Raising a lower bound for paired electrons, a few operators at a time: two C–C σ bonds of the molecule CC(C)CN

The molecule C₄H₁₁N (SMILES CC(C)CN, with its heavy atoms numbered from the left). Bond lengths in Å: C1–C2 1.53; C2–C4 1.54. We keep 4 electrons in 4 localized RHF/6-31G orbitals, and freeze the other 38. Filled in the mean field: 1 = σ(C1–C2), 2 = σ(C2–C4). Empty: 3 = σ*(C2–C4), 4 = σ*(C1–C2).

We keep only the states in which every orbital is empty or holds a pair (seniority zero), so that each orbital is a pseudospin. Let b_p remove the pair from orbital p, and n_p = b_p†b_p. Operators on different orbitals commute, b_p b_p = 0 and b_p b_p† = 1 − n_p. Then H = Σ ε_p n_p + Σ_(p<q) [V_pq n_p n_q + K_pq (b_p†b_q + b_q†b_p)], where ε is the energy of a pair, V the repulsion of two pairs and K the exchange integral. It is defined by these rounded values, in millihartree, and any others are zero.
ε1 = −3643, ε2 = −3648, ε3 = −1900, ε4 = −1906
V12 = 1560, V13 = 1584, V14 = 2188, V23 = 2185, V24 = 1598, V34 = 1629
K12 = 16, K13 = 18, K14 = 152, K23 = 153, K24 = 18, K34 = 22

E₀ is the lowest energy of this H for 2 pairs. Leaving out states can only raise the energy, so a lower bound for this H is not one for the whole active space. ⟨H⟩ is linear in the moments, the expectation values of normal-ordered products. As H is real, we can take the state to be real, so that a product and its adjoint have the same moment. Minimizing ⟨H⟩ over all values of the moments that meet a chosen set of necessary conditions is a semidefinite program, and gives a lower bound (the moment or sum-of-squares hierarchy, or bootstrap).

The conditions that we impose are:
- Products of occupations have the moments of some probability distribution over determinants with 2 pairs. Any other moment has the box bounds ±0.5.
- The square O†O has ⟨O†O⟩ ≥ 0 for every real combination O of the operators in a chosen basis, so that their moment matrix ⟨A†B⟩ is positive semidefinite. The basis can hold products of b, b† and n on up to two orbitals. The matrix has a block for each change in the number of pairs: b (with nb), b† (with nb†), b†b (with 1, n and nn), bb and b†b†. A moment enters the program when it first appears in H or in a condition, so a larger basis can bring new unknowns. So we test a candidate on the known part of its matrix, leaving out the operators whose products with it are new moments.

This H is small enough to diagonalize, so we do that first. To make a trial state, we take the main kets of the exact lowest state, and optimize and round their amplitudes. This trial state, which we don't normalize, gives an upper bound. Its kets list the orbitals that hold a pair.
ψ = 500|1 2⟩ − 43|1 3⟩ − 42|2 4⟩ + 4|3 4⟩ − 3|2 3⟩ − 3|1 4⟩
Its energy is U ≈ −5757.214, and its correlation energy, counted from its first ket, is 26. The orbitals hold 1.99, 1.99, 0.01 and 0.01 electrons. By the gap we mean U minus the lower bound, and by a gain or loss a rise or fall of the lower bound. We also use E₀ to judge our progress and decide when to stop.

We start with an empty basis. The bound is then −6110.

At each step we look for single operators or small groups that would rule out the current minimizer, and shortlist them, mainly by cheap estimates that use ψ. We try each candidate by solving again, and keep the one that raises the bound most per operator. Those that we show or work through are picked afterwards: the winner, and a sample that favours large gains and violations. Choices are made before rounding, and ties or very near ties are broken arbitrarily. Gains, losses and computed bounds follow from the rounded gaps, so a very small gain or loss shows as zero. Moments, matrix entries, weights and other diagnostics are each rounded from unrounded values, so they can disagree in the last digits, or show as zero when small. Numbers are computed in floating point unless they are called proved. Proved bounds are rounded outwards, and the windows between them come from the printed numbers, as do percentages. By the minimizer we mean the optimal moments, taken near their analytic centre if they aren't unique.

The dual solution is a certificate: it writes ⟨H⟩ as the bound plus nonnegative terms, such as weighted squares. A term's slack is its value in ψ, so the slacks add up to the gap and show where the bound, or ψ, falls short. In a tight certificate, an operator's square can therefore have a large weight only if the operator nearly annihilates ψ. A certificate's split into squares isn't unique, so squares that we quote in different places can come from different splits.

Step 1. The gap is 353. We try 22 candidates, and show 10.
Terms with most slack, taking at most one from each block: 306(0.5 + ⟨b2†b3⟩) has 127; 304(0.5 + ⟨b1†b4⟩) has 127.
(a) The minimizer has ⟨b3†b4⟩ = −0.5 (0.00 in ψ; coefficient 44 in ⟨H⟩, counting every term with this moment), ⟨b2†b4⟩ = −0.5 (−0.01 in ψ; coefficient 36 in ⟨H⟩), ⟨b2†b3⟩ = −0.5 (−0.09 in ψ; coefficient 306 in ⟨H⟩), ⟨n2⟩ = 1, ⟨n3⟩ = 0 and ⟨n4⟩ = 0. For O = b3 + b4 + 0.6 b2,
⟨O†O⟩ = ⟨n3⟩ + ⟨n4⟩ + 0.36⟨n2⟩ + 2⟨b3†b4⟩ + 1.2⟨b2†b3⟩ + 1.2⟨b2†b4⟩ = 0.00 + 0.00 + 0.36 − 1.00 − 0.60 − 0.60 = −1.84, against 0.26 in ψ.
Adding b2, b3 and b4 would constrain ⟨b2†b3⟩, ⟨b3†b4⟩ and ⟨b2†b4⟩, whose box-bound terms have slack 127 + 22 + 18 = 167. They gain 180.
(b) The minimizer has ⟨n2n3⟩ = 0. For O = b2†b3 + 0.4 n2,
⟨O†O⟩ = [⟨n3⟩ − ⟨n2n3⟩] + 0.16⟨n2⟩ + 0.8⟨b2†b3⟩ = 0.00 + 0.16 − 0.40 = −0.24, against 0.10 in ψ.
Adding n2 and b2†b3 would constrain ⟨b2†b3⟩, whose box-bound term has slack 127. They gain 140.
Gains from other candidates: b3†b2 and n3 → 140; n3 and b3†b4 → 22; b2 and b3 → 140; b3 and b4 → 22; b1†, b2† and b3† → 174; b2† and b3† → 140; b3† and n3b2† → 140; n2b3† and n3b2† → 140.
We keep n2 and b2†b3. To see why b2†b3 and n2 go together, note that b2†b3|1 3⟩ = n2|1 2⟩. These kets have amplitudes −43 and 500 in ψ, so they cancel in b2†b3 + 0.086 n2. Its square averages to 0.000001 in ψ, against 0.0074 for b2†b3 alone. The new certificate has n2 in the square of b2†b3 + 0.09 n2, with weight 1785, and its cross terms with n2 supply all of the coefficient 306 of ⟨b2†b3⟩ in ⟨H⟩.

Step 2. The gap is 212.9. We try 22 candidates, and show 13.
Terms with most slack: 304(0.5 + ⟨b1†b4⟩) has 127.
(a) The minimizer has ⟨b3†b4⟩ = −0.5 (0.00 in ψ; coefficient 44 in ⟨H⟩), ⟨b1†b3⟩ = −0.5 (−0.01 in ψ; coefficient 36 in ⟨H⟩), ⟨b1†b4⟩ = −0.5 (−0.08 in ψ; coefficient 304 in ⟨H⟩), ⟨n1⟩ = 1, ⟨n3⟩ = 0.01 and ⟨n4⟩ = 0. For O = b3 + b4 + 0.6 b1,
⟨O†O⟩ = ⟨n3⟩ + ⟨n4⟩ + 0.36⟨n1⟩ + 2⟨b3†b4⟩ + 1.2⟨b1†b3⟩ + 1.2⟨b1†b4⟩ = 0.01 + 0.00 + 0.36 − 1.00 − 0.60 − 0.60 = −1.83, against 0.27 in ψ.
Adding b1, b3 and b4 would constrain ⟨b1†b4⟩, ⟨b3†b4⟩ and ⟨b1†b3⟩, whose box-bound terms have slack 127 + 22 + 18 = 167. They gain 176.2.
(b) The minimizer has ⟨n1n4⟩ = 0. For O = b1†b4 + 0.4 n1,
⟨O†O⟩ = [⟨n4⟩ − ⟨n1n4⟩] + 0.16⟨n1⟩ + 0.8⟨b1†b4⟩ = 0.00 + 0.16 − 0.40 = −0.24, against 0.10 in ψ.
Adding n1 and b1†b4 would bring in the new moments ⟨n1b2†b3⟩, ⟨n2b1†b4⟩ and ⟨b1†b3†b2b4⟩, and constrain ⟨b1†b4⟩, whose box-bound term has slack 127. They gain 139.1, though neither helps alone.
(c) The minimizer has ⟨n3n4⟩ = 0. For O = b1†b4 + b4†b3 + 0.7,
⟨O†O⟩ = [⟨n4⟩ − ⟨n1n4⟩] + [⟨n3⟩ − ⟨n3n4⟩] + 0.49 + 1.4⟨b1†b4⟩ + 1.4⟨b3†b4⟩ = 0.00 + 0.01 + 0.49 − 0.70 − 0.70 = −0.90, against 0.39 in ψ.
Adding the constant, b1†b4 and b4†b3 would bring in 4 new moments, and constrain ⟨b1†b4⟩ and ⟨b3†b4⟩, whose box-bound terms have slack 127 + 22 = 149. They gain 160.7, though none of them helps alone.
Gains from other candidates: b4†b1 and n4 → 139.1; b1, b2 and b4 → 158.4; b1 and b4 → 139.1; b1†, b2† and b4† → 170.1; b1†, b3† and b4† → 158.4; b1† and b4† → 139.1; b1† and n1b4† → 139.1; b4† and n4b1† → 139.1; n1b2† and n2b1† → 16.0; n1b4† and n4b1† → 139.1.
We keep n1 and b1†b4. Note that b1†b4|2 4⟩ = n1|1 2⟩. These kets have amplitudes −42 and 500 in ψ, so they cancel in b1†b4 + 0.084 n1. Its square averages to 0.000001 in ψ, against 0.0070 for b1†b4 alone. The new certificate has n1 in the square of b1†b4 + 0.09 n1, with weight 1788, and its cross terms with n1 supply all of the coefficient 304 of ⟨b1†b4⟩ in ⟨H⟩.

In tables, O combines the new operators, and perhaps some already in the basis, so that its square has a negative average at the minimizer.

Step 3. The gap is 73.8. We try 22 candidates, and show 8.
Terms with most slack: 44(0.5 + ⟨b3†b4⟩) has 22; 36(0.5 + ⟨b1†b3⟩) has 18.
The off-diagonal moments that lower the minimizer's energy most, relative to ψ, are ⟨b3†b4⟩ = −0.5 (0.00 in ψ; coefficient 44 in ⟨H⟩), ⟨b1†b3⟩ = −0.5 (−0.01 in ψ; coefficient 36 in ⟨H⟩) and ⟨b2†b4⟩ = −0.5 (−0.01 in ψ; coefficient 36 in ⟨H⟩).
The minimizer has ⟨b1†b2⟩ = −0.5 (0.00 in ψ; coefficient 32 in ⟨H⟩), ⟨n1⟩ = 0.99, ⟨n2⟩ = 0.99 and ⟨n1n2⟩ = 0.99. For O = n1b2† + n2b1†,
⟨O†O⟩ = [⟨n1⟩ − ⟨n1n2⟩] + [⟨n2⟩ − ⟨n1n2⟩] + 2⟨b1†b2⟩ = 0.00 + 0.00 − 1.00 = −1.00, against 0.02 in ψ.
Adding n1b2† and n2b1† would constrain ⟨b1†b2⟩, whose box-bound term has slack 16. They gain 15.7.
Other candidates:
add | O | ⟨O†O⟩ | in ψ | gain
b1†b2 | b1†b2 + 0.8 n1 − 0.5 n2 | −0.70 | 0.10 | 15.7
b1†b3 | b1†b3 + 0.4 n1 | −0.24 | 0.15 | 15.2
b2†b1 | b2†b1 + 0.8 n2 − 0.5 n1 | −0.70 | 0.10 | 15.7
b1, b3, b4 | b3 + 0.9 b4 + 0.4 b1 | −1.2 | 0.11 | 37.1
b2, b3, b4 | b4 + 0.9 b3 + 0.4 b2 | −1.2 | 0.11 | 37.1
b1†, b3†, n1b2† | b1† + 0.9 n1b2† + 0.4 b3† | −1.2 | 0.11 | 31.0
n3b4†, n4b3† | n3b4† + n4b3† | −1.0 | 0.02 | 21.7
We keep b1†b2. The new certificate has b1†b2 in the square of b1†b2 + 0.88 b1†b4 + 0.78 n1 − 0.7 n2, with weight 21, and its cross terms with b1†b2 supply all of the coefficient 32 of ⟨b1†b2⟩ in ⟨H⟩.

Step 4. The gap is 58.1. We try 22 candidates, and show 10.
(a) The minimizer has ⟨b3†b4⟩ = −0.5 (0.00 in ψ; coefficient 44 in ⟨H⟩), ⟨b1†b3⟩ = −0.5 (−0.01 in ψ; coefficient 36 in ⟨H⟩), ⟨n3⟩ = 0.01, ⟨n4⟩ = 0.01, ⟨n1n3⟩ = 0.01 and ⟨n3n4⟩ = 0. For O = b1†b3 + b3†b4 + 0.7,
⟨O†O⟩ = [⟨n3⟩ − ⟨n1n3⟩] + [⟨n4⟩ − ⟨n3n4⟩] + 0.49 + 1.4⟨b1†b3⟩ + 1.4⟨b3†b4⟩ = 0.00 + 0.01 + 0.49 − 0.70 − 0.70 = −0.90, against 0.49 in ψ.
Adding the constant, b1†b3 and b3†b4 would bring in 6 new moments, and constrain ⟨b3†b4⟩ and ⟨b1†b3⟩, whose box-bound terms have slack 22 + 18 = 40. They gain 38.0, and separately they gain 0.1, 15.5 and 0.0.
(b) For O = n3b4† + n4b3†,
⟨O†O⟩ = [⟨n3⟩ − ⟨n3n4⟩] + [⟨n4⟩ − ⟨n3n4⟩] + 2⟨b3†b4⟩ = 0.01 + 0.01 − 1.00 = −0.98, against 0.02 in ψ.
Adding n3b4† and n4b3† would constrain ⟨b3†b4⟩, whose box-bound term has slack 22. They gain 21.6.
Gains from other candidates: b1†b3 → 15.5; b2†b4 → 15.5; b4†b3 and n4 → 22.0; b1, b3 and b4 → 37.1; b2, b3 and b4 → 37.0; b3 and b4 → 21.6; b3, b4 and n1b2 → 37.1; b3†, n3b4† and n4b3† → 21.6.
We keep b1†b3. The new certificate has b1†b3 in the square of b1†b3 + 0.12 b1†b4 + 0.12 b1†b2 + 0.1 n1, with weight 180, and its cross terms with b1†b3 supply all of the coefficient 36 of ⟨b1†b3⟩ in ⟨H⟩.

Step 5. The gap is 42.6. We try 22 candidates, and show 8.
Off the diagonal, the energy is lowered most by ⟨b3†b4⟩ = −0.49 (0.00 in ψ; coefficient 44 in ⟨H⟩), ⟨b2†b4⟩ = −0.5 (−0.01 in ψ; coefficient 36 in ⟨H⟩), ⟨b1†b3⟩ = −0.09 (−0.01 in ψ; coefficient 36 in ⟨H⟩) and ⟨b1†b4⟩ = −0.088 (−0.083 in ψ; coefficient 304 in ⟨H⟩).
The minimizer has ⟨n1b3†b4⟩ = −0.5 (0.00 in ψ; coefficient 0 in ⟨H⟩), ⟨n1n3⟩ = 0 and ⟨n1n4⟩ = 0. For O = n1b3 + n1b4,
⟨O†O⟩ = ⟨n1n3⟩ + ⟨n1n4⟩ + 2⟨n1b3†b4⟩ = 0.00 + 0.00 − 1.00 = −1.00, against 0.01 in ψ.
Adding n1b3 and n1b4 would constrain ⟨n1b3†b4⟩, whose box-bound term has slack 22.0. They gain 22.0.
Other candidates:
add | O | ⟨O†O⟩ | in ψ | gain
b3†b4 | b3†b4 + 0.4 n1 | −0.24 | 0.17 | 22.0
b3†b4, n1n3 | b3†b4 + n1n3 | −1.0 | 0.02 | 23.1
b4†b3 | b4†b3 + 0.4 n1 | −0.24 | 0.17 | 24.1
b4†b3, n4 | b4†b3 + n4 | −1.0 | 0.02 | 24.3
b4†b3, n1n4 | b4†b3 + n1n4 | −1.0 | 0.01 | 24.4
n1b2, n1b3, n1b4 | n1b4 + 0.9 n1b3 + 0.4 n1b2 | −1.2 | 0.10 | 42.3
b1b3, b1b4 | b1b3 + b1b4 | −1.0 | 0.01 | 22.0
We keep b4†b3.

Step 6. The gap is 18.54. We try 23 candidates, and show 10.
Terms with most slack: 36(0.5 + ⟨b2†b4⟩) has 17.8.
(a) The minimizer has ⟨n1b2†b4⟩ = −0.50 (−0.01 in ψ; coefficient 0 in ⟨H⟩), ⟨n2⟩ = 0.99, ⟨n1n4⟩ = 0 and ⟨n2n4⟩ = 0.01. For O = n1n4 + 0.4 b4†b2,
⟨O†O⟩ = ⟨n1n4⟩ + 0.16[⟨n2⟩ − ⟨n2n4⟩] + 0.8⟨n1b2†b4⟩ = 0.00 + 0.16 − 0.40 = −0.24, against 0.15 in ψ.
Adding b4†b2 and n1n4 would bring in 5 new moments. They gain 18.37, and separately they gain 15.24 and 0.30.
(b) The minimizer has ⟨b2†b4⟩ = −0.5 (−0.01 in ψ; coefficient 36 in ⟨H⟩) and ⟨n4⟩ = 0.01. For O = b2†b4 + 0.4 n2,
⟨O†O⟩ = [⟨n4⟩ − ⟨n2n4⟩] + 0.16⟨n2⟩ + 0.8⟨b2†b4⟩ = 0.00 + 0.16 − 0.40 = −0.24, against 0.15 in ψ.
Adding b2†b4 would bring in the new moments ⟨b1†b4†b2b3⟩ and ⟨n4b1†b2⟩, and constrain ⟨b2†b4⟩, whose box-bound term has slack 17.8. It gains 17.83.
(c) The minimizer has ⟨n1⟩ = 0.99 and ⟨n1n2⟩ = 0.99. For O = n1 − 0.9 n2 + 0.5 b4†b2,
⟨O†O⟩ = ⟨n1⟩ + 0.81⟨n2⟩ + 0.25[⟨n2⟩ − ⟨n2n4⟩] − 1.8⟨n1n2⟩ + ⟨n1b2†b4⟩ = 0.99 + 0.80 + 0.25 − 1.78 − 0.50 = −0.24, against 0.26 in ψ.
Adding b4†b2 would bring in the new moments ⟨b1†b2†b3b4⟩ and ⟨n4b2†b3⟩. It gains 15.24.
Gains from other candidates: b3†b2 and b3†b4 → 15.97; b4†b2, n4 and n1n4 → 18.49; n1n4 → 0.30; b2 and b4 → 14.78; b4† and n4b2† → 17.48; n2b4† and n4b2† → 17.48; b2†b3† and b3†b4† → 17.87.
We keep b2†b4.

If a square averages to −v at the minimizer, forcing it up to zero should raise the bound by about kv²/2, where k is its stiffness. A new operator often gains more than that, since it allows other squares too. One extra solve gives the stiffness of every square: 1/k = gᵀ(∇²Φ)⁻¹g, where g is the gradient of that average with respect to the independent moments, and Φ = −μ Σ log det is the interior-point solver's barrier, summed over the blocks and scalar inequalities, at the central path's point with μ = gap/200. These estimates can be a poor guide, so we leave them out at steps where box bounds account for much of the gap, and out of a step's table, or its set of worked examples, if that has an estimate far above the gap.

Step 7. The gap is 0.707. We try 24 candidates, and show 10.
Terms with most slack: the square of b4†b3 + 0.98 b2†b4 − 0.92 b1†b2 + 0.76 b1†b3 + … with weight 488 has 0.47.
Off the diagonal, the energy is lowered most by ⟨b1†b3⟩ = −0.022 (−0.006 in ψ; coefficient 36 in ⟨H⟩), ⟨b2†b4⟩ = −0.018 (−0.006 in ψ; coefficient 36 in ⟨H⟩) and ⟨b1†b4⟩ = −0.0845 (−0.0835 in ψ; coefficient 304 in ⟨H⟩).
add | lowest eigenvector of the enlarged matrix | eigenvalue −v | eigenvector's square in ψ | k | kv²/2 | gain
1 | 0.6 b4†b3 − 0.6 b1†b2 − 0.3 b1†b4 − 0.3 + … | −0.00046 | 0.00042 | 810000 | 0.086 | 0.202
1, n3, b4†b2 | 0.7 b1†b2 − 0.4 n3 − 0.4 n2 + 0.3 + … | −0.0025 | 0.00009 | 120000 | 0.38 | 0.609
1, n1n3 | 0.5 b1†b2 − 0.5 b4†b3 − 0.4 n1n3 + 0.4 + … | −0.0016 | 0.00004 | 220000 | 0.28 | 0.362
n3 | 0.7 b1†b2 − 0.6 b4†b3 − 0.3 n3 + 0.2 b1†b4 + … | −0.00041 | 0.00038 | 960000 | 0.081 | 0.125
b4†b2 | 0.7 b1†b2 + 0.6 b1†b4 + 0.2 n1 + 0.06 b4†b2 + … | −0.00066 | 0.00040 | 760000 | 0.17 | 0.250
n1n3 | 0.7 b1†b2 − 0.6 b4†b3 − 0.3 n1n3 + 0.2 b1†b4 + … | −0.00048 | 0.00044 | 670000 | 0.077 | 0.129
n1n4 | 0.7 n1n4 + 0.5 b4†b3 − 0.4 b1†b2 + … | −0.0043 | 0.00024 | 4400 | 0.041 | 0.516
n1b2, n1b3, n1b4 | 0.7 n1b4 + 0.7 n1b3 + 0.07 n1b2 | −0.0063 | 0.00007 | 2900 | 0.058 | 0.628
b1b2, b1b3, b1b4 | 0.7 b1b4 + 0.7 b1b3 + 0.07 b1b2 | −0.0063 | 0.00007 | 2900 | 0.058 | 0.628
b1†b3†, b1†b4† | b1†b4† − 0.3 b1†b3† | −0.00031 | 0.00024 | 3500000 | 0.17 | 0.228
We keep n1n4. The new certificate has n1n4 in the square of n1n4 − 0.56 b1†b4 − 0.13 b2†b4 − 0.07 b1†b2 + …, with weight 2726.

Step 8. The gap is 0.191. We try 23 candidates, and show 9.
(a) The minimizer has ⟨n3b1†b2⟩ = 0.0012 (0.0005 in ψ; coefficient 0 in ⟨H⟩). For A = b1†b2, B = b4†b3 and C = n1n3,
⟨A†A⟩ = ⟨n2⟩ − ⟨n1n2⟩ = 0.00709
⟨A†B⟩ = ⟨b1†b3†b2b4⟩ = 0.00717, ⟨B†B⟩ = ⟨n3⟩ − ⟨n3n4⟩ = 0.00725
⟨A†C⟩ = ⟨n3b1†b2⟩ = 0.00121, ⟨B†C⟩ = 0, ⟨C†C⟩ = ⟨n1n3⟩ = 0.0072
So O = A − B − 0.2C has ⟨O†O⟩ = −0.00020, against 0.00016 in ψ.
Adding n1n3 would bring in the new moment ⟨n1n3b2†b4⟩, and give the enlarged matrix the lowest eigenvalue −0.00026, whose eigenvector's square has stiffness 1500000, which suggests a gain of 0.051. It gains 0.122.
(b) The minimizer has ⟨n2b1†b3⟩ = −0.014 (−0.006 in ψ; coefficient 0 in ⟨H⟩). For A = b1†b2, B = b4†b3 and C = b3†b2,
⟨A†A⟩ = ⟨n2⟩ − ⟨n1n2⟩ = 0.00709
⟨A†B⟩ = ⟨b1†b3†b2b4⟩ = 0.00717, ⟨B†B⟩ = ⟨n3⟩ − ⟨n3n4⟩ = 0.00725
⟨A†C⟩ = ⟨n2b1†b3⟩ = −0.014, ⟨B†C⟩ = 0, ⟨C†C⟩ = ⟨n2⟩ − ⟨n2n3⟩ = 0.99
So O = A − B + 0.01C has ⟨O†O⟩ = −0.00018, against 0.000056 in ψ.
Adding b3†b2 would bring in the new moment ⟨b1†b2†b3b4⟩, and give eigenvalue −0.00026 and stiffness 1200000, so we expect 0.041. It gains 0.104.
Gains from other candidates: the constant and b3†b2 → 0.161; the constant and n1n3 → 0.184; n3, b3†b4 and b4†b1 → 0.187; b4†b1 → 0.104; n4 → 0.104; b4 and n2b3 → 0.121; b1†b3†, b2†b3† and b3†b4† → 0.159.
We keep n1n3. The new certificate has n1n3 in the square of n1n4 − 0.95 b1†b2 + 0.85 b4†b3 + 0.14 n1n3 + …, with weight 594.

Step 9. The gap is 0.069. We try 22 candidates, and show 11.
Terms with most slack: the square of n1n4 − 0.74 b1†b2 + 0.66 b4†b3 − 0.63 b1†b4 + … with weight 833 has 0.054.
(a) For A = n2n3 and B = b3†b4,
⟨A†A⟩ = ⟨n2n3⟩ = 0.000034
⟨A†B⟩ = ⟨n2b3†b4⟩ = 0.00068, ⟨B†B⟩ = ⟨n4⟩ − ⟨n3n4⟩ = 0.0072
So O = A − 0.1B has ⟨O†O⟩ = −0.000030, against 0.0000060 in ψ.
Adding b3†b4 and n2n3 would bring in the new moments ⟨n2n3b1†b4⟩ and ⟨n4b2†b3⟩, and give eigenvalue −0.000031 and stiffness 48000000, so we expect 0.023. They gain 0.040, and separately they gain 0.001 and 0.003.
(b) The minimizer has ⟨n1n2⟩ = 0.9855, ⟨n1n3⟩ = 0.007165 and ⟨n1b2†b3⟩ = −0.08425. For O = n1b3 + 0.085 n1b2,
⟨O†O⟩ = ⟨n1n3⟩ + 0.007225⟨n1n2⟩ + 0.17⟨n1b2†b3⟩ = 0.007165 + 0.007120 − 0.014323 = −0.000038, against 0.0000010 in ψ.
Adding n1b2 and n1b3 would give eigenvalue −0.000038 and stiffness 36000000, so we expect 0.026. They gain 0.035.
(c) The minimizer has ⟨b1†b4⟩ = −0.0845 (−0.0835 in ψ; coefficient 304 in ⟨H⟩). For A = b1†b4, B = n2, C = n1n3 and D = 1,
⟨A†A⟩ = ⟨n4⟩ − ⟨n1n4⟩ = 0.00722
⟨A†B⟩ = ⟨n2b1†b4⟩ = −0.08358, ⟨B†B⟩ = ⟨n2⟩ = 0.99270
⟨A†C⟩ = ⟨n3b1†b4⟩ = −0.00067, ⟨B†C⟩ = ⟨n1n2n3⟩ = 0, ⟨C†C⟩ = ⟨n1n3⟩ = 0.00716
⟨A†D⟩ = ⟨b1†b4⟩ = −0.08455, ⟨B†D⟩ = ⟨n2⟩ = 0.99270, ⟨C†D⟩ = ⟨n1n3⟩ = 0.00716, ⟨D†D⟩ = 1
So O = A − 0.63B − 0.6C + 0.72D has ⟨O†O⟩ = −0.00020, against 0.00015 in ψ.
Adding the constant would give eigenvalue −0.00035 and stiffness 1000000, so we expect 0.061. It gains 0.062.
Gains from other candidates: n3, b4†b2 and n4 → 0.065; b4†b1 → 0.061; n4 → 0.061; n1n2 → 0.060; n2n4 → 0.058; b1b2 and b1b3 → 0.035; b1†b3†, b1†b4† and b2†b4† → 0.063; b1†b3†, b2†b3† and b2†b4† → 0.050.
We keep the constant.

With 11 operators added, the bound is −5757.221 and the gap is 0.007. We stop here, because little is left to gain in this way.

Gains from completing one block: b†b → 0.003; b → 0.003; b† → 0.003; bb → 0.003; b†b† → 0.003.
Putting every allowed operator into the basis would leave a gap of 0.004.

For a proof in whole numbers, we take the conditions that we chose, and leave out operators or split blocks wherever that loses little. We then search for whole numbers near their sum-of-squares certificate for 20⟨H⟩, by lattice reduction and simulated annealing. Each Gram matrix Z below is given by its lower triangle. It is positive semidefinite, since in Gaussian elimination every pivot is positive, and so Σ Z_AB ⟨A†B⟩ ≥ 0.

n1n4: 44057
b2†b3: 0 23680
b1†b4: 1228 12061 23231
b1†b3: 0 1189 1329 22505
b1†b2: −3791 −33 301 921 12514
b4†b3: 478 0 −484 1001 −12061 12033
b2†b4: 131 364 3791 0 350 −386 1141
1: 535 1181 1136 29 1174 −1253 15 603
n1n3: −246 −1085 −1001 −317 −1189 1219 0 −590 597
n2: −548 958 0 0 −287 364 44 −408 413 480
n1: 115 921 1904 331 −854 851 301 0 0 14 230
Pivots: 44057, 23680, 17054, 22415, 12141, 9.2, 366, 183, 13, 4.5, 0.01

Subtract the averages of all these from 20⟨H⟩. For example, these coefficients of 20⟨H⟩ split as follows:
⟨b1†b2⟩: 640 = 640 (b†b)
⟨b1†b3⟩: 720 = 720 (b†b)
⟨b1†b4⟩: 6080 = 6080 (b†b)
⟨b2†b3⟩: 6120 = 6120 (b†b)
⟨b2†b4⟩: 720 = 720 (b†b)
⟨b3†b4⟩: 880 = 880 (b†b)
The part of the remainder that has only occupations is −603 − 73090⟨n1⟩ − 85138⟨n2⟩ − 96218⟨n3⟩ − 62492⟨n4⟩ + 43686⟨n1n2⟩ + 54768⟨n1n3⟩ + 21634⟨n1n4⟩ + 67380⟨n2n3⟩ + 33101⟨n2n4⟩ + 44613⟨n3n4⟩ − 826⟨n1n2n3⟩ + 1096⟨n1n2n4⟩ + 492⟨n1n3n4⟩.
Its values on determinants are −115145 on n1n2, −115143 on n1n3, −115132 on n2n4, −114700 on n3n4, −114579 on n2n3 and −114551 on n1n4.
Every other moment cancels.
So E₀ ≥ −115145/20. The computed bound was −5757.221, so this shorter proof gives up 0.029.

With the trial state, we have proved −5757.250 ≤ E₀ ≤ −5757.214, a window of 0.036, or 0.14% of ψ's correlation energy. Our earlier diagonalization gave E₀ ≈ −5757.218, so the lower bound is off by 0.032 and the upper by 0.004.